16 pairs in 24 levels with a shell gap, with a coupling of finite range in energy

A grain has 24 twofold levels at ε₁, …, ε₂₄ = 0, 1, 2, 3, 4, 5, 6, 7, 8, 9, 10, 11, 12, 13, 14, 15, 17, 18, 19, 20, 21, 22, 23, 24. With b_i† creating a pair in level i and n_i = b_i†b_i = 0 or 1, H = Σ 2ε_i n_i − Σ G_ij b_i†b_j, where G_ij = 0.6 for |i − j| ≤ 4 and 0 beyond. Bound the lowest energy E of 32 electrons that are all paired (735,471 states).

Bounds are rounded outwards (lower ones down, upper ones up). Gaps come from the printed numbers.

The best single filling of 16 levels gives E ≤ 240 − 9.6 = 230.4. Second-order perturbation theory lowers that by 0.6²/4 + 0.6²/6 + 0.6²/6 + 0.6²/8 + … (10 terms) ≈ 0.489, to 229.911, which the bounds below show to be over E. ⟨H⟩ is linear in the positive matrix P_ij = ⟨b_i†b_j⟩ of trace 16, and a single pair's energies are ≥ −1.15, 1.29, 3.35, 5.38, 7.38, …, so E ≥ 16·(−1.15) = −18.40. Yang's cap of 16·9/24 = 6 on P's eigenvalues gives E ≥ 6·(−1.15) + 6·1.29 + 4·3.35 ≥ 14.24.

Projected BCS gives E ≤ 229.657, a gain of 0.743 on the single filling, and gaps are shares of that. Minimizing ⟨H⟩ under more and more conditions that every state obeys (⪰ 0 marks a Gram matrix) gives lower bounds:
(1) P ⪰ 0, ⟨n_i⟩ ≤ 1 and Σ⟨n_i⟩ = 16 (300 moments, 0.1 s): E ≥ 164.014, gap 8835%. This optimum has |P(1,2)| = 1.00, above √((1 − ⟨n₁⟩)(1 − ⟨n₂⟩)) = √((1 − 1.00)(1 − 1.00)), which (2) forbids.
(2) Holes, ⟨b_i b_j†⟩ ⪰ 0 (300 moments, 0.1 s): E ≥ 229.498, gap 21%.
(3) Positive density matrices for all 276 sets of two levels (576 moments, 0.9 s): E ≥ 229.498, no gain to these digits.
(4) ⟨n_i n_j⟩ ⪰ 0 and Σ_j ⟨n_i n_j⟩ = 16⟨n_i⟩ (576 moments, 0.9 s): E ≥ 229.562, gap 13%.
(5) The 48 matrices ⟨m b_i†b_j + (1 − m) b_j b_i†⟩ ⪰ 0, with m = n_k or 1 − n_k and i, j ≠ k (576 moments, 2 s): E ≥ 229.562, no gain to these digits.
At (5), dropping (2) gives 229.562, (3) gives 229.498 and (4) gives 229.523.

Some of the moments at some of these optima (uncertified), beside the trial states':
optimum | (1) | (2) | (4) | projected BCS
⟨n₁⟩ | 1.00 | 1.00 | 1.00 | 1.00
⟨n₁₃⟩ | 1.00 | 0.99 | 0.99 | 0.99
⟨n₁₄⟩ | 1.00 | 0.97 | 0.97 | 0.98
⟨n₁₅⟩ | 1.00 | 0.93 | 0.95 | 0.95
⟨n₁₆⟩ | 0.79 | 0.86 | 0.90 | 0.90
⟨n₁₇⟩ | 0.13 | 0.14 | 0.10 | 0.10
⟨n₁₈⟩ | 0.05 | 0.07 | 0.05 | 0.05
⟨n₁₉⟩ | 0.02 | 0.03 | 0.03 | 0.02
⟨n₂₀⟩ | 0.01 | 0.01 | 0.01 | 0.01
P(16,1) | 0.89 | 0.00 | 0.00 | 2×10⁻⁶
P(16,15) | 0.89 | 0.10 | 0.07 | 0.07
P(16,17) | 0.32 | 0.28 | 0.21 | 0.22
P(16,18) | 0.20 | 0.20 | 0.16 | 0.15
P(16,24) | 0.003 | 0.01 | 0.01 | 0.004
P's top eigenvalue | 16.00 | 1.34 | 1.23 | 1.21

So E is 229.562 to 229.657, with the lower bound from step (4), whose own certificate isn't printed. Other sectors are bounded by separate runs of step (5) and of the trial states. With levels 16 and 17 blocked by single electrons (energy 15 + 17) and 15 pairs in the rest, the total is 232.866 to 232.879. Breaking that pair changes the energy by 3.209 to 3.317, against 2 without interaction. With levels 15 and 17 blocked by single electrons (energy 14 + 17) and 15 pairs in the rest, the total is 233.782 to 233.800. Breaking that pair changes the energy by 4.125 to 4.238, against 3 without interaction.